Magnetization steps of spins 1/2 on a 13-site fragment of the square lattice

All 13 sites have spin s = 1/2. H = Σ J Sᵢ·Sⱼ over 16 bonds:
J = 1 on 1–2, 1–4, 2–3, 2–5, 3–6, 4–5, 5–6, 5–7, 7–9, 8–9, 8–11, 9–10, 9–12, 10–13, 11–12, 12–13
Bound the lowest energy E(S) of each total spin. With M the total Sᶻ, which M are provably the ground state's in H − hM?

Bounds on E(S) are rounded outwards (lower ones down, upper ones up), and the largest ε is rounded up. Gaps, steps and percentages come from the printed numbers.

The polarized state has E(13/2) = 16×0.25 = 4. A magnon Σ uᵢS⁻ᵢ lowers this by ε if εuᵢ = Σⱼ J sⱼ(uᵢ − uⱼ). Here Σⱼ J sⱼ is 1 on {1,3,4,6,7,8,10,11,13}, 1.5 on {2,12} and 2 on {5,9}, which leads to ε(ε − 1/2)²(ε − 3/2)²(ε² − (5/2)ε + 5/4)(ε² − 4ε + 13/4)(ε⁴ − (11/2)ε³ + (19/2)ε² − (43/8)ε + 5/16) = 0. The largest ε is the top root of ε² − 4ε + 13/4, just under 2.8661. Magnons are bosons whose hard cores and SᶻSᶻ repulsion (J > 0) only raise the energy, so E(13/2 − k) ≥ 4 − 2.8661k, and ε is the saturation field.

For S = 9/2, split H − (29/11)M into solvable pieces, whose minima add up to a lower bound. S(A) sums the spins on the sites A, and a ⊗ b → c gives the sizes of two spins and of their sum. M′ is a piece's own M:
  S₁·S₄ − M′ is least at 1/2 ⊗ 1/2 → 0: −3/4 − 1×0 = −3/4; likewise S₃·S₆, S₈·S₁₁ and S₁₀·S₁₃
  (1/11) S₂·S₅ − (1/11)M′ is least at 1/2 ⊗ 1/2 → 0: (1/11)×(−3/4) − (1/11)×0 = −3/44; likewise S₉·S₁₂
  S₂·S(1,3) − (3/2)M′ is least at 1/2 ⊗ 1 → 1/2: −1 − (3/2)×(1/2) = −7/4; likewise S₁₂·S(11,13)
  (23/66) S₅·S(2,4) − (23/44)M′ is least at 1/2 ⊗ 1 → 1/2: (23/66)×(−1) − (23/44)×(1/2) = −161/264; likewise S₅·S(2,6), S₉·S(8,12) and S₉·S(10,12)
  (7/33) S₅·S(2,7) is least at 1/2 ⊗ 1 → 1/2: (7/33)×(−1) = −7/33; likewise S₉·S(7,12)
  (4/33) S₅·S(4,6) − (2/11)M′ is least at 1/2 ⊗ 1 → 1/2: (4/33)×(−1) − (2/11)×(1/2) = −7/33; likewise S₉·S(8,10)
  (17/66) S₅·S(4,7) − (17/44)M′ is least at 1/2 ⊗ 1 → 1/2: (17/66)×(−1) − (17/44)×(1/2) = −119/264; likewise S₅·S(6,7), S₉·S(7,8) and S₉·S(7,10)
  (3/11) S₅·S(4,6,7) − (6/11)M′ is least at 1/2 ⊗ 3/2 → 1: (3/11)×(−5/4) − (6/11)×1 = −39/44; likewise S₉·S(7,8,10)
Bonds in several pieces get their full J: 2×23/66 + 7/33 + 1/11 = 1 on 2–5; 23/66 + 3/11 + 17/66 + 4/33 = 1 on 4–5; 3/11 + 2×17/66 + 7/33 = 1 on 5–7 (and bonds equivalent by symmetry). The pieces' fields total 3/2 + 1 = 5/2 on 1, 3, 11, 13; 3/2 + 2×23/44 + 1/11 = 29/11 on 2, 12; 1 + 6/11 + 23/44 + 17/44 + 2/11 = 29/11 on 4, 6, 8, 10; 6/11 + 2×23/44 + 2×17/44 + 2/11 + 1/11 = 29/11 on 5, 9; 2×6/11 + 4×17/44 = 29/11 on 7. The field missing on single spins costs at most 4×(3/22)×(1/2) = 3/11. The sum is −4×3/4 − 2×3/44 − 2×7/4 − 4×161/264 − 2×7/33 − 2×7/33 − 4×119/264 − 2×39/44 − 3/11 = −303/22, so at M = S, E(S) ≥ −303/22 + (29/11)S.

A moment bound minimizes ⟨H⟩ requiring only ⟨O†O⟩ ≥ 0 for spin polynomials O of a given degree (at degree 3, scalars and vectors on connected sites), and that S² acts as S(S+1) in the moments used. From degree 2 it also uses two facts about a sector's lowest state: ⟨[H, Sᵢ·Sⱼ×Sₖ]⟩ = 0, and ⟨[O, [H, O]]⟩ ≥ 0 for O = Σ c Sᵢ·Sⱼ. At S = 9/2 the sizes are 23 (<0.1 s), 426 (0.6 s) and 822 (1 s) moments. Certified bounds on E(S), with the pieces retuned for each S:
S | multiplets | magnons ≥ | pieces ≥ | degree 1 ≥ | degree 2 ≥ | degree 3 ≥ | trial ≤
11/2 | 12 | 1.133 | 1.000 | −6.184 | 1.133 | 1.133 | 1.134
9/2 | 65 | −1.733 | −1.910 | −8.085 | −1.563 | −1.551 | −1.547
7/2 | 208 | −4.599 | −4.264 | −9.591 | −3.390 | −3.266 | −3.214
5/2 | 429 | −7.465 | −5.912 | −10.731 | −4.853 | −4.807 | −4.787
3/2 | 572 | −10.331 | −7.000 | −11.529 | −5.918 | −5.812 | −5.752
1/2 | 429 | −13.197 | −7.000 | −12.001 | −6.595 | −6.590 | −6.588

Relative to the spectrum's width, about 4 + 6.588 = 10.588, the worst gaps to the trial energies are 62% for magnons (at S = 1/2), 12% for pieces (at S = 3/2), 69% for degree 1 (at S = 11/2), 1.7% for degree 2 (at S = 7/2) and 0.57% for degree 3 (at S = 3/2).

M = S is lowest wherever its trial energy − hS is below the lower bound − hS′ of every other spin S′. That proves these steps below saturation:
  M = 1/2 between h = 0 and −5.812 + 6.588 = 0.776
  M = 3/2 between h = −5.752 + 6.59 = 0.838 and −4.807 + 5.752 = 0.945
  M = 5/2 between h = −4.787 + 5.812 = 1.025 and −3.266 + 4.787 = 1.521
  M = 7/2 between h = −3.214 + 4.807 = 1.593 and −1.551 + 3.214 = 1.663
  M = 9/2 between h = −1.547 + 3.266 = 1.719 and 1.133 + 1.547 = 2.68
  M = 11/2 between h = 1.134 + 1.551 = 2.685 and 4 − 1.134 = 2.866
The widest of these, at 9/13 of the full M, spans 34% of the saturation field. The graph is bipartite, so Lieb–Mattis gives S = 1/2 at h = 0 without any numerics.